Extending a lower bound as orbitals are added: two C–H σ bonds of the molecule CC(Cl)N(C)F

The molecule C₃H₇ClFN (SMILES CC(Cl)N(C)F, with its heavy atoms numbered from the left). Bond lengths in Å: C5–H11 1.09; C5–H13 1.10. We keep 4 electrons in 6 localized RHF/6-31G orbitals, and freeze the other 54. Filled in the mean field: 1 = σ(C5–H13), 2 = σ(C5–H11). Empty: 3 = σ*(C5–H11), 4 = σ*(C5–H13), 5 = outer σ(C5–H11), 6 = outer σ(H11–C5–H13). Outer orbitals lie beyond the valence shells.

Let a_p and b_p remove an up and a down electron from orbital p, and E_pq = a_p†a_q + b_p†b_q. Then H = Σ h_pq E_pq + ½ Σ (pq|rs) (E_pq E_rs − δ_qr E_ps) is defined by these rounded integrals, with h_pq = h_qp and (pq|rs) = (qp|rs) = (rs|pq). Any others are set to zero. That can drop small repulsion integrals, apart from their mean field, which we add to h. With that and the rounding, this H is only a model of the active space. Energies are in millihartree.
h11 = −2190, h22 = −2183, h33 = −1306, h44 = −1313, h55 = −691, h66 = −744, h12 = −146, h13 = −57, h14 = −175, h15 = −138, h16 = 184, h23 = −177, h24 = −55, h25 = 211, h26 = 59, h34 = −12, h35 = 112, h36 = 48, h45 = −58, h46 = 103, h56 = −18
(11|11) = 687, (11|22) = 411, (11|33) = 413, (11|44) = 633, (11|55) = 358, (11|66) = 492, (22|22) = 687, (22|33) = 636, (22|44) = 416, (22|55) = 463, (22|66) = 385, (33|33) = 638, (33|44) = 418, (33|55) = 451, (33|66) = 373, (44|44) = 631, (44|55) = 354, (44|66) = 469, (55|55) = 383, (55|66) = 332, (66|66) = 442
(12|12) = 18, (13|13) = 20, (14|14) = 158, (15|15) = 25, (16|16) = 72, (23|23) = 159, (24|24) = 20, (25|25) = 71, (26|26) = 24, (34|34) = 20, (35|35) = 51, (36|36) = 19, (45|45) = 16, (46|46) = 53, (56|56) = 52
(11|12) = 20, (11|15) = 76, (11|16) = −131, (11|23) = 97, (11|24) = 28, (11|25) = −36, (11|46) = 50, (11|56) = −61, (22|12) = 20, (22|13) = 28, (22|14) = 96, (22|15) = 31, (22|16) = −26, (22|25) = −138, (22|26) = −59, (22|35) = 32, (22|36) = 40, (22|56) = 81, (33|12) = 13, (33|13) = 21, (33|14) = 100, (33|15) = 33, (33|16) = −33, (33|23) = −17, (33|25) = −127, (33|26) = −58, (33|35) = 33, (33|36) = 41, (33|56) = 72, (44|12) = 13, (44|14) = −13, (44|15) = 68, (44|16) = −122, (44|23) = 101, (44|24) = 20, (44|25) = −43, (44|46) = 50, (44|56) = −56, (55|14) = 34, (55|15) = 17, (55|16) = −26, (55|23) = −24, (55|25) = −66, (55|26) = −35, (55|35) = 31, (55|36) = 27, (55|56) = 34, (66|12) = 20, (66|13) = 14, (66|14) = −38, (66|15) = 49, (66|16) = −65, (66|23) = 21, (66|24) = 22, (66|25) = −36, (66|35) = 15, (66|46) = 45, (66|56) = −13
(12|13) = 17, (12|24) = 17, (12|34) = 15, (13|24) = 15, (13|34) = 18, (14|16) = 18, (14|23) = 42, (14|25) = −25, (14|26) = −15, (14|35) = −15, (14|45) = 26, (14|46) = −64, (14|56) = 33, (15|16) = −32, (15|23) = 12, (15|46) = 13, (16|23) = −27, (16|46) = −36, (16|56) = 30, (23|25) = 12, (23|26) = 13, (23|35) = −58, (23|36) = −36, (23|45) = 13, (23|56) = −43, (24|34) = 18, (25|26) = 32, (25|35) = −27, (25|36) = −21, (25|56) = −30, (26|35) = −17, (26|36) = −12, (35|36) = 24, (35|56) = 16, (36|56) = 16, (45|46) = −21, (46|56) = −19

We have numbered the empty orbitals roughly in order of falling occupation, from a preliminary diagonalization of the whole active space. We begin with orbitals 1 to 4, dropping every term of H that has another, and then bring back the others one at a time. H, E₀, the operators and the sums over orbitals always refer to the orbitals kept so far.

E₀ is the lowest energy of this finite-basis H for 4 electrons with total spin 0. ⟨H⟩ is linear in the moments γ_pq = ⟨E_pq⟩ and Γ(pq|rs) = ⟨E_pq E_rs⟩ − δ_qr γ_ps, the spin-free one- and two-electron reduced density matrices (RDMs). As H is real, we can take the state to be real, with γ_pq = γ_qp and Γ(pq|rs) = Γ(rs|pq) = Γ(qp|sr). Minimizing ⟨H⟩ over all values of the moments that meet a chosen set of necessary conditions is a semidefinite program, and gives a lower bound (the variational 2-RDM method, or bootstrap).

Our operators are the excitations E_pq, the triplet excitations M_pq = √6 b_p†a_q, the singlet pairs S_pq = b_q a_p + b_p a_q, the triplet pairs T_pq = √6 a_q a_p, the hole pairs S† and T†, and c_p = √2 a_p and c†. The square roots only clear fractions. Averaging a state over all directions of its spin leaves γ and Γ unchanged, so we always do so, for trial states too. Then γ and Γ determine the averages of our operators' products. Normal ordering gives
⟨M_pq†M_rs⟩ = 3δ_pr γ_qs − Γ(qp|rs) − 2Γ(qs|rp)
⟨S_pq†S_rs⟩ = Γ(pr|qs) + Γ(ps|qr)
⟨T_pq†T_rs⟩ = Γ(pr|qs) − Γ(ps|qr)

The N-representability conditions that we impose are:
- Sum rules, two for the number of electrons and one for the total spin: Σ γ_pp = 4, Σ_r Γ(pq|rr) = 3γ_pq and Σ_r Γ(pr|rq) = 0.
- Box bounds: 0 ≤ γ_pp ≤ 2, 0 ≤ Γ(pp|qq) ≤ 4, and any other γ is within ±1 and Γ within ±2.
- ⟨A†A⟩ ≥ 0 for each single operator A above.
- The square O†O has ⟨O†O⟩ ≥ 0 for every real combination O of the operators in a chosen basis, so that their moment matrix ⟨A†B⟩ is positive semidefinite. It has a block for each type of operator, and the constant 1 counts as type E. Complete blocks give the P (S, T), Q (S†, T†) and G (E, M) conditions.

This H is small enough to diagonalize, so we do that first. To make a trial state, we take the main kets of the exact lowest state, and optimize and round their amplitudes. This trial state, which we don't normalize, gives an upper bound. In its kets, pq creates the singlet pair a_p†b_q† + a_q†b_p†, and pp creates a_p†b_p†.
ψ = 500|11 22⟩ − 46|11 33⟩ − 45|22 44⟩ + 6|12 34⟩ + 5|33 44⟩ − 4|11 44⟩ − 4|14 23⟩ − 4|22 33⟩ − 3|12 33⟩
Its energy is U ≈ −5795.704, and its correlation energy, counted from its first ket, is 32. The orbitals hold 1.98, 1.98, 0.02 and 0.02 electrons. By the gap we mean U minus the lower bound, and by a gain or loss a rise or fall of the lower bound. We also solve with complete blocks beforehand, and use that bound and E₀ to judge our progress and decide when to stop.

We start with these operators in the basis:
Complete blocks: E, M, S†, T†
The bound is then −5797.737.

At each step we look for single operators or small groups that would rule out the current minimizer, and shortlist them, mainly by cheap estimates that use ψ. We try each candidate by solving again, and keep the one that raises the bound most per operator. Those that we show or work through are picked afterwards: the winner, and a sample that favours large gains and violations. Choices are made before rounding, and ties or very near ties are broken arbitrarily. Gains, losses and computed bounds follow from the rounded gaps, so a very small gain or loss shows as zero. Moments, matrix entries, weights and other diagnostics are each rounded from unrounded values, so they can disagree in the last digits, or show as zero when small. Numbers are computed in floating point unless they are called proved. Proved bounds are rounded outwards, and the windows between them come from the printed numbers, as do percentages. By the minimizer we mean the optimal moments, taken near their analytic centre if they aren't unique.

We add nothing here, and accept this gap against the 1.270 that complete blocks would leave. We try removing each operator in turn, and drop 17 that add little. We keep these, with a gap of 2.142:
Block E: all but E11 and E44
Block M: all but M12, M21, M34, M43 and M44
Block S†: S11†, S22†, S33†, S44†
Block T†: T14†, T23†

The sum-of-squares certificate for the conditions that we chose, rounded to rational numbers and verified in exact arithmetic, proves E₀ ≥ −5797.846.

With the trial state, we have proved −5797.846 ≤ E₀ ≤ −5795.703, a window of 2.143, or 6.7% of ψ's correlation energy. Our earlier diagonalization gave E₀ ≈ −5795.827, so the lower bound is off by 2.019 and the upper by 0.124.

Now bring back orbital 5, outer σ(C5–H11). That can lower E₀, so the last lower bound need not hold.

As before, we first diagonalize H, solve with complete blocks, and make a trial state:
ψ = 200|11 22⟩ − 18|11 33⟩ − 18|22 44⟩ − 5|11 55⟩ − 4|14 23⟩ − 2|13 24⟩ + 2|14 25⟩ − 2|22 55⟩ + 2|33 44⟩ − |11 44⟩ − |15 23⟩ − |22 33⟩
Its energy is U ≈ −5798.730, and its correlation energy, counted from its first ket, is 35. The orbitals hold 1.98, 1.98, 0.02, 0.02 and 0.00 electrons.

With the basis that we have, the bound is −10242.

The dual solution is a certificate: it writes ⟨H⟩ as the bound plus nonnegative terms, such as weighted squares. A term's slack is its value in ψ, so the slacks add up to the gap and show where the bound, or ψ, falls short. In a tight certificate, an operator's square can therefore have a large weight only if the operator nearly annihilates ψ. A certificate's split into squares isn't unique, so squares that we quote in different places can come from different splits.

No operator in the basis acts on the new orbital yet. So for as long as box bounds account for over 30% of the gap, we try whole classes of operators that do, and keep the class that gains most per operator if it closes at least a fifth of the gap. The gap is 4443.
Slack in each block or other part of the certificate, leaving out any that rounds to zero: box bounds 4437, single operators 1, E 3, M 1, S† 1.
The off-diagonal moments that lower the minimizer's energy most, relative to ψ, are Γ(22|25) = 2 (0.00 in ψ; coefficient −276 in ⟨H⟩, counting every term with this moment), Γ(25|33) = 2 (0.00 in ψ; coefficient −254 in ⟨H⟩) and Γ(23|44) = −2 (0.00 in ψ; coefficient 202 in ⟨H⟩).
add | gain
E15, E25, E35, E45 | 3001
E15, E25, E35, E45, E51, E52, E53, E54, E55 | 4404
E51, E52, E53, E54 | 2747
M15, M25, M35, M45 | 2705
M15, M25, M35, M45, M51, M52, M53, M54, M55 | 4129
M51, M52, M53, M54 | 2252
S15, S25, S35, S45, S55 | 1055
S15†, S25†, S35†, S45†, S55† | 1911
T15, T25, T35, T45 | 494
T15†, T25†, T35†, T45† | 133
We keep E15, E25, E35 and E45.

The gap is 1442.
Slack by part: box bounds 1253, single operators 7, E 175, M 5, S† 2.
Off the diagonal, the energy is lowered most by Γ(23|44) = −2 (0.00 in ψ; coefficient 202 in ⟨H⟩), Γ(11|15) = −2 (0.00 in ψ; coefficient 152 in ⟨H⟩), Γ(25|44) = 1.73 (0.00 in ψ; coefficient −86 in ⟨H⟩) and Γ(25|25) = −2 (−0.05 in ψ; coefficient 71 in ⟨H⟩).
add | gain
E51, E52, E53, E54 | 606
E51, E52, E53, E54, E55 | 1403
M15, M25, M35, M45 | 973
M15, M25, M35, M45, M51, M52, M53, M54, M55 | 1423
M51, M52, M53, M54 | 643
S15, S25, S35, S45, S55 | 932
S15†, S25†, S35†, S45†, S55† | 923
T15, T25, T35, T45 | 526
T15†, T25†, T35†, T45† | 106
We keep E51, E52, E53, E54 and E55.

The gap is 38.9.
Slack by part: box bounds 28.1, single operators 0.5, E 9.5, M 0.2, S† 0.5, T† 0.1.
Terms with most slack, taking at most one from each block: 14(2 − Γ(25|44)) has 28.
add | gain
M15, M25, M35, M45 | 29.4
M15, M25, M35, M45, M51, M52, M53, M54, M55 | 32.4
M51, M52, M53, M54 | 28.1
S15, S25, S35, S45, S55 | 0.1
S15†, S25†, S35†, S45†, S55† | 3.2
T15, T25, T35, T45 | 0.1
T15†, T25†, T35†, T45† | 0.4
We keep M15, M25, M35 and M45.

If a square averages to −v at the minimizer, forcing it up to zero should raise the bound by about kv²/2, where k is its stiffness. A new operator often gains more than that, since it allows other squares too. One extra solve gives the stiffness of every square: 1/k = gᵀ(∇²Φ)⁻¹g, where g is the gradient of that average with respect to the independent moments, and Φ = −μ Σ log det is the interior-point solver's barrier, summed over the blocks and scalar inequalities, at the central path's point with μ = gap/200.

Step 1. The gap is 9.52. We try 38 candidates, and show 6.
Slack by part: box bounds 0.1, single operators 0.5, E 8.0, M 0.4, S† 0.4, T† 0.1.
Terms with most slack: the square of E25 − 0.23 E33 − 0.23 E22 + 0.45 + … with weight 391 has 3.1.
Off the diagonal, the energy is lowered most by Γ(25|25) = −0.17 (−0.05 in ψ; coefficient 71 in ⟨H⟩), Γ(15|15) = −0.14 (−0.02 in ψ; coefficient 25 in ⟨H⟩) and Γ(23|23) = −0.195 (−0.178 in ψ; coefficient 159 in ⟨H⟩).
add | lowest eigenvector of the enlarged matrix | eigenvalue −v | eigenvector's square in ψ | k | kv²/2 | gain
E11 | 0.5 E35 − 0.3 E25 − 0.3 E11 − 0.3 E24 + … | −0.0034 | 0.0082 | 8500 | 0.05 | 0.17
M51 | 0.9 M15 + 0.2 M13 − 0.1 M24 − 0.07 M51 + … | −0.016 | 0.019 | 1100 | 0.14 | 0.14
M52 | M25 − 0.09 M52 + 0.07 M13 − 0.05 M14 + … | −0.043 | 0.022 | 1800 | 1.7 | 2.29
S22, S55 | S55 + 0.08 S22 | −0.029 | 0.015 | 4900 | 2.1 | 2.13
S55† | 0.8 S22† + 0.6 S11† + 0.1 S55† + 0.09 S33† + … | −0.046 | 0.031 | 2000 | 2.1 | 3.00
T14, T23 | 0.7 T14 + 0.7 T23 | −0.012 | 0.0001 | 6900 | 0.50 | 0.50
We keep S55†, which puts a singlet pair into outer σ(C5–H11). The new certificate has S55† in the square of S22† + 0.38 S11† + 0.11 S33† + 0.06 S55† + …, with weight 151, and its cross terms with S55† supply 39 of the coefficient 71 of Γ(25|25) in ⟨H⟩.

Step 2. The gap is 6.52. We try 35 candidates, and show 13.
Terms with most slack: the square of E33 + 0.95 E22 + 0.67 E55 − 1.91 + … with weight 222 has 1.4; the square of S22† + 0.49 S11† + 0.11 S33† + 0.07 S55† + … with weight 133 has 1.1.
(a) The minimizer has Γ(25|25) = −0.10 (−0.05 in ψ; coefficient 71 in ⟨H⟩) and Γ(22|55) = 0.0034 (0.0009 in ψ). For A = M25 and B = M52,
⟨A†A⟩ = 3γ55 − 2Γ(22|55) − Γ(25|52) = 0.002
⟨A†B⟩ = −3Γ(25|25) = 0.31, ⟨B†B⟩ = 3γ22 − 2Γ(22|55) − Γ(25|52) = 5.92
So O = A − 0.05B has ⟨O†O⟩ = −0.014, against 0.0040 in ψ.
Adding M52 would give the enlarged matrix the lowest eigenvalue −0.016, whose eigenvector's square has stiffness 5300, which suggests a gain of 0.68. It gains 1.01.
(b) The minimizer has Γ(12|43) = −0.005 (−0.001 in ψ; coefficient 30 in ⟨H⟩). For A = T14 and B = T23,
⟨A†A⟩ = Γ(11|44) − Γ(14|41) = 0
⟨A†B⟩ = Γ(12|43) − Γ(13|42) = −0.0055, ⟨B†B⟩ = Γ(22|33) − Γ(23|32) = 0
So O = A + B has ⟨O†O⟩ = −0.011, against 0.0003 in ψ.
Adding T14 and T23 would give eigenvalue −0.0055 and stiffness 23000, so we expect 0.35. They gain 0.31.
Gains from other candidates: E11 → 0.11; E44 → 0.11; M12 → 0.07; M34 → 0.03; M43 → 0.01; M53 → 0.08; M55 → 0.71; S22, S33 and S55 → 1.69; S22 and S55 → 0.64; S23† → 0.03; T23 and T25 → 0.49.
We keep M52, which moves an electron from σ(C5–H11) to outer σ(C5–H11) and flips its spin. To see why M25 and M52 go together, note that M25|11 55⟩ = −M52|11 22⟩. These kets have amplitudes −5 and 200 in ψ, so they cancel in M25 − 0.025 M52. Its square averages to 0.00018 in ψ, against 0.0038 for M25 alone.

Step 3. The gap is 5.51. We try 35 candidates, and show 9.
Slack by part: single operators 0.2, E 3.6, M 0.9, S† 0.7, T† 0.1.
(a) The minimizer has Γ(35|35) = −0.006 (0.005 in ψ; coefficient 51 in ⟨H⟩), Γ(25|25) = −0.082 (−0.049 in ψ; coefficient 71 in ⟨H⟩), Γ(22|22) = 1.98, Γ(23|23) = −0.19, Γ(33|33) = 0.018 and Γ(55|55) = 0.001. For O = S33 + S55 + 0.1 S22,
⟨O†O⟩ = 2Γ(33|33) + 2Γ(55|55) + 0.02Γ(22|22) + 4Γ(35|35) + 0.4Γ(23|23) + 0.4Γ(25|25) = 0.036 + 0.002 + 0.040 − 0.024 − 0.076 − 0.033 = −0.055, against 0.0018 in ψ.
Adding S22, S33 and S55 would give eigenvalue −0.031 and stiffness 1400, so we expect 0.67. They gain 0.96.
(b) The minimizer has Γ(15|15) = −0.07 (−0.02 in ψ; coefficient 25 in ⟨H⟩), Γ(11|11) = 1.98, Γ(12|12) = 0.01 and Γ(13|13) = −0.04. For O = S55 + 0.9 S33 + 0.1 S11 + 0.1 S22,
⟨O†O⟩ = 2Γ(55|55) + 1.62Γ(33|33) + 0.02Γ(11|11) + 0.02Γ(22|22) + 3.6Γ(35|35) + 0.4Γ(15|15) + 0.4Γ(25|25) + 0.36Γ(13|13) + 0.36Γ(23|23) + 0.04Γ(12|12) = 0.110 (diagonal) − 0.165 (cross terms) = −0.055, against 0.029 in ψ.
Adding S11, S22, S33 and S55 would give eigenvalue −0.037 and stiffness 1400, so we expect 1.0. They gain 1.38.
Gains from other candidates: E11 → 0.08; M12 → 0.08; M21 → 0.05; M55 → 0.18; S23 and S25 → 0.23; S25† → 0.03; T14 and T23 → 0.34.
We keep S11, S22, S33 and S55.

Step 4. The gap is 4.13. We try 44 candidates, and show 8.
Terms with most slack: the square of E22 + 0.99 E33 + 0.69 E55 − 2 + … with weight 165 has 1.1; the square of S22† + 0.59 S11† + 0.11 S33† + 0.09 S44† + … with weight 52 has 0.29.
Off the diagonal, the energy is lowered most by γ25 = −0.005 (0.000 in ψ; coefficient 422 in ⟨H⟩), Γ(23|23) = −0.191 (−0.178 in ψ; coefficient 159 in ⟨H⟩), Γ(14|14) = −0.188 (−0.178 in ψ; coefficient 158 in ⟨H⟩) and Γ(25|25) = −0.069 (−0.049 in ψ; coefficient 71 in ⟨H⟩).
add | eigenvector | −v | in ψ | k | kv²/2 | gain
M43 | 0.7 M33 − 0.4 M23 − 0.3 M25 − 0.2 M43 + … | −0.0013 | 0.0031 | 8700 | 0.01 | 0.02
M44 | 0.8 M44 − 0.3 M45 − 0.2 M35 − 0.2 M23 + … | −0.0052 | 0.0033 | 4200 | 0.06 | 0.18
M51 | 0.6 M24 − 0.6 M15 − 0.3 M11 + 0.022 M51 + … | −0.0021 | 0.0040 | 4700 | 0.01 | 0.01
M53 | 0.8 M35 + 0.4 M25 + 0.3 M53 − 0.2 M45 + … | −0.0053 | 0.0020 | 6700 | 0.09 | 0.17
S25 | 0.8 S55 + 0.6 S25 + 0.1 S33 + 0.04 S22 + … | −0.00081 | 0.0015 | 20000 | 0.01 | 0.01
S44 | 0.7 S44 + 0.6 S33 + 0.4 S55 + 0.09 S22 + … | −0.030 | 0.0032 | 750 | 0.34 | 0.52
S23† | 0.8 S11† + 0.6 S23† + 0.07 S44† − 0.04 S22† + … | −0.0047 | 0.0020 | 2600 | 0.03 | 0.05
T14, T23 | 0.7 T14 + 0.7 T23 | −0.0045 | 0.00015 | 32000 | 0.32 | 0.24
We keep S44, which takes a singlet pair from σ*(C5–H13). Since S44 takes an electron from the nearly empty σ*(C5–H13), it nearly annihilates ψ, and its square averages to only 0.032 there. The new certificate has S44 in the square of S55 + 0.43 S33 + 0.3 S44 + 0.09 S22 + …, with weight 59, and its cross terms with S44 supply 6.0 of the coefficient 20 of Γ(24|24) in ⟨H⟩.

With 20 operators added, the gap is 3.61. We stop here, and accept this gap against the 2.013 that complete blocks would leave. We try removing each operator in turn, and drop M31 and M42, which add little. The gap is then 3.66.

The sum-of-squares certificate for the conditions that we chose, rounded to rational numbers and verified in exact arithmetic, proves E₀ ≥ −5802.40.

With the trial state, we have proved −5802.40 ≤ E₀ ≤ −5798.72, a window of 3.68, or 11% of ψ's correlation energy. Our earlier diagonalization gave E₀ ≈ −5799.26, so the lower bound is off by 3.14 and the upper by 0.54.

Now bring back orbital 6, outer σ(H11–C5–H13).

As before, we first diagonalize H, solve with complete blocks, and make a trial state:
ψ = 500|11 22⟩ − 45|11 33⟩ − 44|22 44⟩ − 13|11 55⟩ − 13|22 66⟩ − 11|14 23⟩ − 6|11 56⟩ − 6|13 24⟩ + 6|14 25⟩ + 6|16 23⟩ + 6|22 56⟩ + 5|33 44⟩ − 4|11 44⟩ − 4|11 66⟩ − 4|22 33⟩ − 4|22 55⟩ + 3|14 26⟩ − 3|15 23⟩ − 2|12 33⟩ − 2|12 44⟩ − 2|22 45⟩
Its energy is U ≈ −5804.044, and its correlation energy, counted from its first ket, is 40. The orbitals hold 1.98, 1.98, 0.02, 0.02, 0.00 and 0.00 electrons.

With the basis that we have, the bound is −15252.

The gap is 9448.
Slack by part: box bounds 9437, single operators 3, E 6, M 2.
Off the diagonal, the energy is lowered most by Γ(11|16) = 2 (0.00 in ψ; coefficient −262 in ⟨H⟩), Γ(16|44) = 2 (0.00 in ψ; coefficient −244 in ⟨H⟩) and Γ(23|44) = −2 (0.00 in ψ; coefficient 202 in ⟨H⟩).
add | gain
E16, E26, E36, E46, E56 | 7494
E16, E26, E36, E46, E56, E61, E62, E63, E64, E65, E66 | 9409
E61, E62, E63, E64, E65 | 7080
M16, M26, M36, M46, M56 | 5471
M16, M26, M36, M46, M56, M61, M62, M63, M64, M65, M66 | 8916
M61, M62, M63, M64, M65 | 5100
S16, S26, S36, S46, S56, S66 | 3664
S16†, S26†, S36†, S46†, S56†, S66† | 3003
T16, T26, T36, T46, T56 | 464
T16†, T26†, T36†, T46†, T56† | 269
We keep E16, E26, E36, E46 and E56.

The gap is 1954.
Slack by part: box bounds 1687, single operators 3, E 257, M 5, S 1, S† 1.
Terms with most slack: 155(2 − Γ(23|66)) has 311; 132(2 + Γ(16|66)) has 264.
Off the diagonal, the energy is lowered most by Γ(23|44) = −2 (0.00 in ψ; coefficient 202 in ⟨H⟩), Γ(11|16) = 1.27 (0.00 in ψ; coefficient −262 in ⟨H⟩), Γ(11|56) = 2 (0.00 in ψ; coefficient −122 in ⟨H⟩) and Γ(44|46) = −2 (0.00 in ψ; coefficient 100 in ⟨H⟩).
add | gain
E61, E62, E63, E64, E65 | 1150
E61, E62, E63, E64, E65, E66 | 1915
M16, M26, M36, M46, M56 | 939
M16, M26, M36, M46, M56, M61, M62, M63, M64, M65, M66 | 1925
M61, M62, M63, M64, M65 | 797
S16, S26, S36, S46, S56, S66 | 1406
S16†, S26†, S36†, S46†, S56†, S66† | 980
T16, T26, T36, T46, T56 | 455
T16†, T26†, T36†, T46†, T56† | 189
We keep E61, E62, E63, E64, E65 and E66.

The gap is 38.7.
Slack by part: box bounds 20.1, single operators 0.8, E 16.4, M 0.6, S 0.3, S† 0.5.
Terms with most slack: 10(2 − Γ(11|56)) has 20; the square of E16 + 0.35 E14 + 0.32 E22 − 0.64 + … with weight 331 has 5.
add | gain
M16, M26, M36, M46, M56 | 24.1
M16, M26, M36, M46, M56, M61, M62, M63, M64, M65, M66 | 28.4
M61, M62, M63, M64, M65 | 21.9
S16, S26, S36, S46, S56, S66 | 10.2
S16†, S26†, S36†, S46†, S56†, S66† | 4.8
T16, T26, T36, T46, T56 | 0.0
T16†, T26†, T36†, T46†, T56† | 0.6
We keep M16, M26, M36, M46 and M56.

In tables, O combines the new operators, and perhaps some already in the basis, so that its square has a negative average at the minimizer.

Steps 1 to 6, showing only what we keep:
step | gap | add | O | ⟨O†O⟩ | in ψ | gain
1 | 14.63 | S66 | S66 + 0.6 S44 + 0.1 S11 | −0.054 | 0.0025 | 2.70
2 | 11.93 | S56 | S56 − 0.7 S44 − 0.1 S11 | −0.048 | 0.0030 | 3.84
3 | 8.09 | M44 | M44 + 0.7 M46 | −0.022 | 0.0068 | 1.01
4 | 7.08 | M61 | M16 − 0.5 M15 + 0.5 M26 − 0.06 M61 | −0.010 | 0.0069 | 0.48
5 | 6.60 | M65 | M65 + 0.9 M33 + 0.8 M56 + 0.6 M22 | −0.014 | 0.0082 | 0.49
6 | 6.11 | M55 | M55 + 0.9 M33 + 0.8 M65 + 0.7 M56 − 0.6 M11 | −0.014 | 0.010 | 0.48

Step 7. The gap is 5.63. We try 29 candidates, and show 8.
Off the diagonal, the energy is lowered most by γ25 = −0.006 (0.000 in ψ; coefficient 422 in ⟨H⟩), Γ(11|23) = −0.009 (0.000 in ψ; coefficient 194 in ⟨H⟩), γ16 = −0.004 (0.000 in ψ; coefficient 368 in ⟨H⟩) and γ15 = 0.004 (0.000 in ψ; coefficient −276 in ⟨H⟩).
add | eigenvector | −v | in ψ | k | kv²/2 | gain
E11 | 0.7 E25 − 0.3 E22 + 0.3 E11 + 0.2 E45 + … | −0.0025 | 0.0038 | 9300 | 0.03 | 0.24
M12, M21 | 0.6 M12 + 0.5 M21 − 0.3 M45 − 0.3 M36 + … | −0.015 | 0.027 | 770 | 0.09 | 0.24
M51 | 0.6 M16 − 0.4 M13 + 0.4 M24 + 0.021 M51 + … | −0.0020 | 0.0023 | 7000 | 0.01 | 0.08
M62 | 0.6 M25 + 0.5 M23 − 0.4 M13 − 0.03 M62 + … | −0.0045 | 0.0030 | 9300 | 0.09 | 0.19
S14, S23 | 0.7 S23 + 0.6 S14 − 0.3 S66 − 0.3 S55 + … | −0.0083 | 0.0022 | 3900 | 0.13 | 0.48
S26 | 0.7 S26 + 0.6 S66 + 0.3 S55 + 0.3 S56 + … | −0.0011 | 0.0012 | 18000 | 0.01 | 0.03
S36 | 0.6 S36 + 0.5 S33 + 0.4 S44 + 0.3 S55 + … | −0.0051 | 0.0029 | 4600 | 0.06 | 0.13
T14, T23 | 0.7 T23 + 0.7 T14 | −0.013 | 0.0002 | 9300 | 0.79 | 0.75
We keep T14 and T23. Since T14 takes an electron from the nearly empty σ*(C5–H13), it nearly annihilates ψ, and its square averages to only 0.0013 there. The new certificate has T14 in the square of T23 + 0.79 T14, with weight 56.

Step 8. The gap is 4.88. We try 30 candidates, and show 9.
Slack by part: single operators 0.12, E 3.44, M 0.92, S 0.25, S† 0.13, T 0.02.
Terms with most slack: the square of E22 + 0.87 E55 + 0.87 E33 − 2 + … with weight 167 has 0.8; the square of M33 + 0.8 M22 + 0.76 M55 + 0.7 M65 + … with weight 59 has 0.37.
(a) The minimizer has Γ(34|45) = −0.0021 (0.0000 in ψ; coefficient 0 in ⟨H⟩) and Γ(35|35) = 0.0065 (0.0047 in ψ; coefficient 51 in ⟨H⟩). For A = M35, B = M44, C = M36 and D = M53,
⟨A†A⟩ = 3γ55 − 2Γ(33|55) − Γ(35|53) = 0.0105
⟨A†B⟩ = −2Γ(34|45) − Γ(35|44) = 0.0049, ⟨B†B⟩ = 3γ44 − 3Γ(44|44) = 0.0080
⟨A†C⟩ = 3γ56 − 2Γ(33|56) − Γ(35|63) = −0.0002, ⟨B†C⟩ = −2Γ(34|46) − Γ(36|44) = 0.0026, ⟨C†C⟩ = 3γ66 − 2Γ(33|66) − Γ(36|63) = 0.006
⟨A†D⟩ = −3Γ(35|35) = −0.0195, ⟨B†D⟩ = −2Γ(34|45) − Γ(35|44) = 0.0049, ⟨C†D⟩ = −3Γ(35|36) = −0.0075, ⟨D†D⟩ = 3γ33 − 2Γ(33|55) − Γ(35|53) = 0.058
So O = A − 0.8B + 0.6C + 0.5D has ⟨O†O⟩ = −0.0062, against 0.0090 in ψ.
Adding M53 would give eigenvalue −0.0060 and stiffness 3900, so we expect 0.07. It gains 0.14.
(b) The minimizer has Γ(22|56) = −0.0028 (−0.0016 in ψ; coefficient 162 in ⟨H⟩) and Γ(25|62) = 0.0025 (0.0012 in ψ; coefficient 64 in ⟨H⟩). For A = T25 and B = T26,
⟨A†A⟩ = Γ(22|55) − Γ(25|52) = 0
⟨A†B⟩ = Γ(22|56) − Γ(25|62) = −0.0053, ⟨B†B⟩ = Γ(22|66) − Γ(26|62) = 0.003
So O = A + 0.8B has ⟨O†O⟩ = −0.0066, against 0.00064 in ψ.
Adding T25 and T26 would give eigenvalue −0.0064 and stiffness 16000, so we expect 0.33. They gain 0.60, and separately they gain 0.04 and 0.00.
Gains from other candidates: E11 → 0.22; E44 → 0.22; M12 → 0.12; M43 → 0.08; M62 → 0.17; S14 and S23 → 0.19; S66† → 0.12.
We keep T25 and T26.

Step 9. The gap is 4.28. We try 29 candidates, and show 9.
(a) The minimizer has Γ(44|66) = 0.0024 (0.0001 in ψ) and Γ(46|46) = 0.0065 (0.0046 in ψ; coefficient 53 in ⟨H⟩). For A = M46, B = M44 and C = M64,
⟨A†A⟩ = 3γ66 − 2Γ(44|66) − Γ(46|64) = 0.0100
⟨A†B⟩ = 3γ46 − 3Γ(44|46) = −0.0057, ⟨B†B⟩ = 3γ44 − 3Γ(44|44) = 0.0073
⟨A†C⟩ = −3Γ(46|46) = −0.0194, ⟨B†C⟩ = −3Γ(44|46) = −0.0011, ⟨C†C⟩ = 3γ44 − 2Γ(44|66) − Γ(46|64) = 0.055
So O = A + 0.7B + 0.4C has ⟨O†O⟩ = −0.0017, against 0.0049 in ψ.
Adding M64 would give eigenvalue −0.0047 and stiffness 8900, so we expect 0.10. It gains 0.14.
(b) The minimizer has Γ(25|26) = −0.038 (−0.024 in ψ; coefficient 64 in ⟨H⟩) and Γ(25|25) = −0.060 (−0.051 in ψ; coefficient 71 in ⟨H⟩). For A = M25, B = M26, C = M52 and D = M62,
⟨A†A⟩ = 3γ55 − 2Γ(22|55) − Γ(25|52) = 0.0083
⟨A†B⟩ = 3γ56 − 2Γ(22|56) − Γ(25|62) = 0.0009, ⟨B†B⟩ = 3γ66 − 2Γ(22|66) − Γ(26|62) = 0.0089
⟨A†C⟩ = −3Γ(25|25) = 0.181, ⟨B†C⟩ = −3Γ(25|26) = 0.114, ⟨C†C⟩ = 3γ22 − 2Γ(22|55) − Γ(25|52) = 5.92
⟨A†D⟩ = −3Γ(25|26) = 0.114, ⟨B†D⟩ = −3Γ(26|26) = 0.076, ⟨C†D⟩ = −2Γ(22|56) − Γ(25|62) = 0, ⟨D†D⟩ = 3γ22 − 2Γ(22|66) − Γ(26|62) = 5.92
So O = A + 0.5B − 0.04C − 0.03D has ⟨O†O⟩ = −0.0019, against 0.0017 in ψ.
Adding M62 would give eigenvalue −0.0035 and stiffness 32000, so we expect 0.20. It gains 0.29.
Gains from other candidates: M21 → 0.09; M34 → 0.04; M53 → 0.06; S14 and S23 → 0.17; S35 → 0.04; S66† → 0.11; T15 and T16 → 0.38.
We keep M62.

Step 10. The gap is 3.99. We try 30 candidates, and show 10.
Off the diagonal, the energy is lowered most by γ25 = −0.006 (0.000 in ψ; coefficient 422 in ⟨H⟩), Γ(11|23) = −0.011 (0.000 in ψ; coefficient 194 in ⟨H⟩) and γ15 = 0.005 (0.000 in ψ; coefficient −276 in ⟨H⟩).
add | eigenvector | −v | in ψ | k | kv²/2 | gain
E44 | 0.8 E25 − 0.3 E44 + 0.2 E45 + 0.2 E13 + … | −0.0025 | 0.0029 | 9900 | 0.03 | 0.16
M21 | 0.5 M23 + 0.4 M36 − 0.4 M21 − 0.3 M35 + … | −0.0060 | 0.0073 | 2400 | 0.04 | 0.09
M64 | 0.6 M46 + 0.4 M44 − 0.3 M45 + 0.3 M64 + … | −0.0043 | 0.0023 | 9600 | 0.09 | 0.14
S14, S23 | 0.6 S14 + 0.6 S23 − 0.3 S66 + 0.2 S44 + … | −0.0076 | 0.0021 | 3100 | 0.09 | 0.16
S35 | 0.7 S44 − 0.7 S35 + 0.1 S66 + 0.07 S11 + … | −0.0060 | 0.00070 | 1500 | 0.03 | 0.03
S36 | 0.6 S36 + 0.5 S33 + 0.4 S55 − 0.4 S66 + … | −0.0016 | 0.00057 | 6900 | 0.01 | 0.01
S66† | 0.8 S11† + 0.6 S22† + 0.08 S44† + 0.03 S66† + … | −0.0030 | 0.0016 | 18000 | 0.08 | 0.09
T13 | 0.6 T26 − 0.5 T14 + 0.5 T23 − 0.4 T13 + … | −0.0038 | 0.0053 | 6200 | 0.04 | 0.05
T13, T15, T16 | 0.6 T16 − 0.5 T23 − 0.4 T15 + 0.3 T14 + … | −0.0079 | 0.0023 | 5100 | 0.16 | 0.42
T15, T16 | 0.7 T16 − 0.5 T23 − 0.5 T15 + 0.2 T14 + … | −0.0063 | 0.00094 | 7300 | 0.14 | 0.36
We keep T15 and T16. The new certificate has T15 in the square of T16 − 0.46 T15 + 0.29 T14 + 0.19 T25 + …, with weight 128, and its cross terms with T15 supply −119 of the coefficient −122 of Γ(11|56) in ⟨H⟩.

With 29 operators added, the gap is 3.63. We stop here, and accept this gap against the 1.989 that complete blocks would leave. We try removing each operator in turn, and drop M45, T14† and T23†, which add little. The gap is then 3.67.

The sum-of-squares certificate for the conditions that we chose, rounded to rational numbers and verified in exact arithmetic, proves E₀ ≥ −5807.71. These are some of its main squares:
weight | operator | slack
443 | E23 − 0.17 E55 + 0.16 E25 + 0.31 + … | 0.21
414 | E14 + 0.21 E16 + 0.18 E33 − 0.36 + … | 0.17
298 | E22 + 0.96 E33 + 0.71 E55 − 2 + … | 0.53
87 | M14 − 0.33 M33 + 0.31 M16 − 0.3 M22 + … | 0.07
53 | M23 − 0.34 M16 + 0.29 M56 + 0.26 M55 + … | 0.08
The sum E22 + E33 counts the electrons in σ(C5–H11) and σ*(C5–H11) together, and that number fluctuates much less than its parts: its variance is 0.0053 in ψ, against 0.039 for E22 alone.

With the trial state, we have proved −5807.71 ≤ E₀ ≤ −5804.04, a window of 3.67, or 9.2% of ψ's correlation energy. Our earlier diagonalization gave E₀ ≈ −5804.46, so the lower bound is off by 3.25 and the upper by 0.42.

Here is a summary, with the gaps that complete blocks would leave, alone and with the T1 and T2 conditions (⟨O†O + OO†⟩ ≥ 0 for every cubic O):
orbitals | operators kept | gap | with P, Q and G | with T1 and T2 too
4 | 32 | 2.142 | 1.270 | 0.125
5 | 50 | 3.66 | 2.013 | 0.531
6 | 76 | 3.67 | 1.989 | 0.431